A donor off centre in a square quantum well in a magnetic field

An electron between hard walls at z = 0 and 1 has H = ½(p + A)² − 1/r, with r measured from z = 0.25 on the axis, and A = (−y, x), in effective atomic units. In the continuum, enclose E, the lowest level with L_z = −1, measured from ½π² + 1.

Bounds are rounded outwards (lower ones down, upper ones up), with the costs Δ rounded down, and θ and the lowest K up. Percentages come from the printed bounds, and the one after “at most” is rounded up.

With ρ the distance in the plane, 1/r ≤ 1/ρ, and dropping the diamagnetic term gives the two-dimensional level n = 3/2, E ≥ −2/9 − 2, the last term being B(L_z − 1)/2.

Subband n is sin(nπz). The next six subbands, 2, 3, 4, 5, 6 and 7, cost 3, 8, 15, 24, 35 and 48 times ½π² more than the lowest, or at least Δ = 14.8, 39.4, 74, 118, 172 and 236. Hydrogen's ground state and the diamagnetic inequality give ⟨1/r⟩ ≤ √(2⟨K⟩) for the whole kinetic energy K. The ratio of that bound to K's excess over the threshold falls as K grows. So in the higher subbands it is greatest at their lowest K, about 20.8, where it's √41.6/14.8 ≤ θ = 0.44. So 0.56Δ is left after the attraction. Let V(ρ) be the elements of 1/r from the lowest subband, with V₁ the diagonal one. Keeping that subband alone, the planar well of depth V₁ bounds E from above. Completing a square with each higher subband's remaining cost gives the deeper well W = V₁ + ΣV²/(0.56Δ), which bounds it from below. The table shows three of the V. Its W sums five, unrounded, and charges the rest of the variance to the sixth Δ.
ρ | 1/ρ | V₁ | V to 2 | V to 3 | V to 4 | variance of 1/r | W | 2.11/ρ − 1.644 + 0.5ρ²
0.04 | 25.0 | 6.39 | 4.5 | 1.7 | −0.65 | 33 | 9.12 | 51.1
0.06 | 16.7 | 5.59 | 3.5 | 1.1 | −0.57 | 17 | 7.16 | 33.5
0.1 | 10.0 | 4.58 | 2.3 | 0.45 | −0.42 | 6.3 | 5.24 | 19.5
0.2 | 5.00 | 3.26 | 1.0 | 0.0012 | −0.18 | 1.2 | 3.39 | 8.93
0.3 | 3.33 | 2.54 | 0.56 | −0.066 | −0.074 | 0.32 | 2.58 | 5.43
0.4 | 2.50 | 2.07 | 0.33 | −0.065 | −0.031 | 0.11 | 2.09 | 3.71
0.7 | 1.43 | 1.32 | 0.094 | −0.030 | −0.0014 | 0.0098 | 1.32 | 1.62
1 | 1.00 | 0.958 | 0.038 | −0.014 | 9.1e-4 | 0.0016 | 0.958 | 0.966
2 | 0.500 | 0.494 | 0.0054 | −0.0022 | 3.4e-4 | 3.4e-5 | 0.494 | 1.41
3 | 0.333 | 0.332 | 0.0016 | −6.8e-4 | 1.2e-4 | 3.1e-6 | 0.332 | 3.56
The last column is proved to exceed W, so E ≥ −2 + 1.644 − 2.11²/(2·1.5²) ≥ −1.346. The mean squared separation along z is 1·(7/48 − 0.5/π²) ≈ 0.0952, so far out V₁ ≈ 1/ρ − 0.0476/ρ³.

Fine staircases put V₁'s level between −0.88709 and −0.88681, so E ≤ −0.88681. All the V² add up to the variance of 1/r in the lowest subband, so W's sum can stop after a few terms, with the remainder charged to the next Δ:
terms | next Δ | lower | gap/binding | seconds
0 | 14.8 | −0.88900 | 0.25% | 0.5
1 | 39.4 | −0.88890 | 0.24% | 0.6
2 | 74 | −0.88889 | 0.23% | 0.5
3 | 118 | −0.88888 | 0.23% | 0.5
5 | 236 | −0.88888 | 0.23% | 0.6
So one subband misses at most 0.24% of the binding energy, which is taken at the upper bound. The staircases' own error is 14% of the last gap.

The one-subband state has ⟨ρ⟩ ≈ 1.19 and ⟨V₁⟩ ≈ 0.939, and ⟨V²⟩/Δ is 0.014/14.8 ≈ 9.5e-4 for 2, 5.4e-4/39.4 ≈ 1.4e-5 for 3, 2.5e-4/74 ≈ 3.4e-6 for 4, 3.0e-4/118 ≈ 2.5e-6 for 5 and 1.2e-4/172 ≈ 7.0e-7 for 6 (uncertified).

Scaling the whole geometry, with each E measured from its own subband:
width | θ | lower | upper | gap/binding
0.3 | 0.13 | −0.949373 | −0.949071 | 0.032%
0.6 | 0.26 | −0.925802 | −0.925276 | 0.057%
0.8 | 0.35 | −0.90753 | −0.90650 | 0.11%
1 | 0.44 | −0.88888 | −0.88681 | 0.23%
1.2 | 0.54 | −0.87108 | −0.86687 | 0.49%